Moment hierarchy for the transverse-field Ising ferromagnet on a partly bond-decorated Shastry–Sutherland lattice, J = (−1, −0.8), h = 2

Spins 1/2 with Pauli matrices X, Y, Z sit on the infinite Shastry–Sutherland lattice with an extra site on each bond of one kind. Its 2D cell has six sites (A1 to A4, B1, B2), and A2(0,1) is A2 shifted by (0,1) cells. Each cell's twelve bonds form two symmetry classes:
class 1, J₁ = −1: A1–A2, A1–A2(0,1), A1–A3, A1–A3(−1,0), A2–A4, A2–A4(−1,0), A3–A4, A3–A4(0,1) (original bonds, making a connected net)
class 2, J₂ = −0.8: A1–B1, A2–B2, A3–B2, A4–B1(1,−1) (making three-site paths)
H = Σ J ZᵢZⱼ − h Σ Xᵢ counts each bond once, with h = 2. Bound the ground-state energy per site, e.

Bounds and proved ranges are rounded outwards (lower ends down, upper ends up). Gaps and percentages come from the printed numbers.

Let z₁, z₂ be the means of ⟨ZZ⟩ over each class and x(A), x(B) those of ⟨X⟩ over each letter's sites. Then e = −(4/3)z₁ − (8/15)z₂ − (4/3)x(A) − (2/3)x(B). Squares give a first bound. Products are symmetrized, so that anticommuting strings cancel, and a string outside H is bounded by ±1.
Call A1 site 0 and A2, A3, A2(0,1), A3(−1,0), B1 sites 1 to 5, with T₁ = Z₀Z₁+Z₀Z₂+Z₀Z₃+Z₀Z₄, T₂ = Z₀Z₅ and T₃ = X₀. For V = −1.41 + 0.25 T₁ + T₃,
  0 ≤ V² = 1.9881 − 0.705 T₁ − 2.82 T₃ + 0.0625 T₁² + 0.5 T₁T₃ + T₃².
On average T₁ = 4z₁, T₃ = x(A), T₁² ≤ 16, T₁T₃ = 0 and T₃² = 1, so −2.82 z₁ − 2.82 x(A) ≥ −3.9881.
Call B1 site 0 and A1, A4(−1,1) sites 1 to 2, with T₁ = Z₀Z₁+Z₀Z₂ and T₂ = X₀. For V = −1.28 + 0.4 T₁ + T₂,
  0 ≤ V² = 1.6384 − 1.024 T₁ − 2.56 T₂ + 0.16 T₁² + 0.8 T₁T₂ + T₂².
On average T₁ = 2z₂, T₂ = x(B), T₁² ≤ 4, T₁T₂ = 0 and T₂² = 1, so −2.048 z₂ − 2.56 x(B) ≥ −3.2784.
Multiplying by 0.4728 and 25/96 and adding gives e ≥ −2.73933 + R, with the remainder R = −0.00004 z₁ − 0.00004 x(A) (rounded away from zero). Since z₁ ≤ 1 and x(A) ≤ 1, R ≥ −0.00008. So e ≥ −2.7395.

Any state bounds e from above. These repeat a unit along the given cell vectors, perhaps with commuting or disjoint gates on top, so that interval arithmetic can evaluate them on the infinite lattice.
optimized unit | repeated by | e ≤
six unentangled spins | (1,0) (0,1) | −2.4827
six spins with 12 commuting gates exp(−iθSᶻSᶻ), one a bond, in local axes | (1,0) (0,1) | −2.4912
one 12-site cluster | (1,1) (1,−1) | −2.4886
one 14-site and one 10-site cluster joined by five 4-site and one 2-site gate | (1,0) (0,4) | −2.4908

The matrix ⟨P†Q⟩ over any list of operators is positive semidefinite in every state. A ground state averaged over symmetries keeps its energy, so entries can be equated under translations and 8 point operations, and many vanish or coincide by spin symmetries and time reversal. Optimizing over the remaining entries, or moments, is a semidefinite program, whose dual certificate is verified in interval arithmetic. Lists are centred on A1 and B1, with 1 included, and reach is the sum of an operator's sites' distances from the centre, in bonds. For example, with A1, A2, B1, A3 as sites 0 to 3, the matrix's real part includes
P \ Q | Z₀ | Z₁ | Z₂ | Z₃ | iY₀
Z₀ | 1 | z₁ | z₂ | z₁ | x(A)
Z₁ | z₁ | 1 | ⟨Z₁Z₂⟩ | ⟨Z₁Z₃⟩ | 0
Z₂ | z₂ | ⟨Z₁Z₂⟩ | 1 | ⟨Z₁Z₂⟩ | 0
Z₃ | z₁ | ⟨Z₁Z₃⟩ | ⟨Z₁Z₂⟩ | 1 | 0
iY₀ | x(A) | 0 | 0 | 0 | 1

rung | operators added (how many at each centre) | moments | e ≥ | relative gap to −2.4912 | uncertified z₁, z₂, x(A), x(B) | seconds
1 | X, Y, Z to reach 1 (18+9); H's own bond strings to reach 1 (5+2) | 37 | −2.5640 | 2.9% | 0.75, 0.53, 0.54, 0.82 | <0.1
2 | X, Y, Z to reach 4 (171+129); H's own bond strings to reach 5 (51+32) | 641 | −2.5200 | 1.2% | 0.78, 0.53, 0.49, 0.82 | 0.6
3 | other Pauli strings on bonds to reach 1 (40+16) | 1387 | −2.4999 | 0.35% | 0.78, 0.52, 0.48, 0.82 | 2
4 | X, Y, Z to reach 6 (363+303); H's own bond strings to reach 7 (92+68); other Pauli strings on bonds to reach 3 (176+80) | 4123 | −2.4952 | 0.16% | 0.78, 0.52, 0.47, 0.82 | 35

Starting from rung 3's −2.4999, each group of operators is either dropped or extended by one shell, and the extensions' gains were used to choose rung 4:
operators | e ≥ if dropped | next reach (how many) | moments | e ≥ if extended
X, Y, Z | −2.5282 | 5 (258+207) | 1895 | −2.4993
H's own bond strings | −2.5003 | 7 (92+68) | 1718 | −2.4997
other Pauli strings on bonds | −2.5200 | 3 (176+80) | 2510 | −2.4959
Dropping X, Y, Z costs most, 0.0283 or 325% of that rung's gap. Of the extensions that were run, that of other Pauli strings on bonds gains most, 0.004 or 46% of that rung's gap.

Rung 4 raises the −2.7395 worked out above to −2.4952, with a separate certificate that isn't printed. So −2.4952 ≤ e ≤ −2.4912, which is 0.0085 to 0.0125 below the unentangled state's −2.4827. Quantum Monte Carlo on 864 sites at temperature 1/10 gives an uncertified −2.4924 ± 0.0006. Minimizing and maximizing a mean under rung 3 and e ≤ −2.4912 bounds it too.
symmetry-averaged mean | rung 4, uncertified | best trial state | proved range
z₁ | 0.780 | 0.788 | 0.696 to 0.845
z₂ | 0.522 | 0.524 | 0.406 to 0.627
x(A) | 0.472 | 0.462 | not run
x(B) | 0.821 | 0.819 | 0.729 to 0.896
ZZ on A1–B2 (2 steps) | 0.501 | not run | 0.377 to 0.614
ZZ on A1–A4(−1,1) (2 steps) | 0.774 | not run | 0.675 to 0.846
ZZ on A1–B1(1,0) (3 steps) | 0.496 | not run | 0.368 to 0.607
ZZ on A1–A2(−1,0) (3 steps) | 0.769 | not run | not run
ZZ on A1–B2(−1,1) (4 steps) | 0.495 | not run | not run

At other values of h, rung 3 and a state with commuting gates, its repeating unit and angles chosen afresh for each row, give these bounds, beside the rung's uncertified means:
h | e ≥ | e ≤ | relative gap | z₁ | z₂ | x(A) | x(B) | ZZ on A1–B2
0.5 | −1.9097 | −1.9096 | 0.0052% | 0.99 | 0.95 | 0.11 | 0.30 | 0.95
1 | −2.0349 | −2.0341 | 0.039% | 0.95 | 0.82 | 0.22 | 0.54 | 0.82
1.5 | −2.2343 | −2.2308 | 0.16% | 0.88 | 0.67 | 0.35 | 0.71 | 0.66
2.5 | −2.8263 | −2.8103 | 0.57% | 0.63 | 0.39 | 0.62 | 0.89 | 0.35
3 | −3.2106 | −3.1866 | 0.75% | 0.45 | 0.26 | 0.77 | 0.94 | 0.21
4 | −4.1217 | −4.1057 | 0.39% | 0.16 | 0.12 | 0.95 | 0.99 | 0.05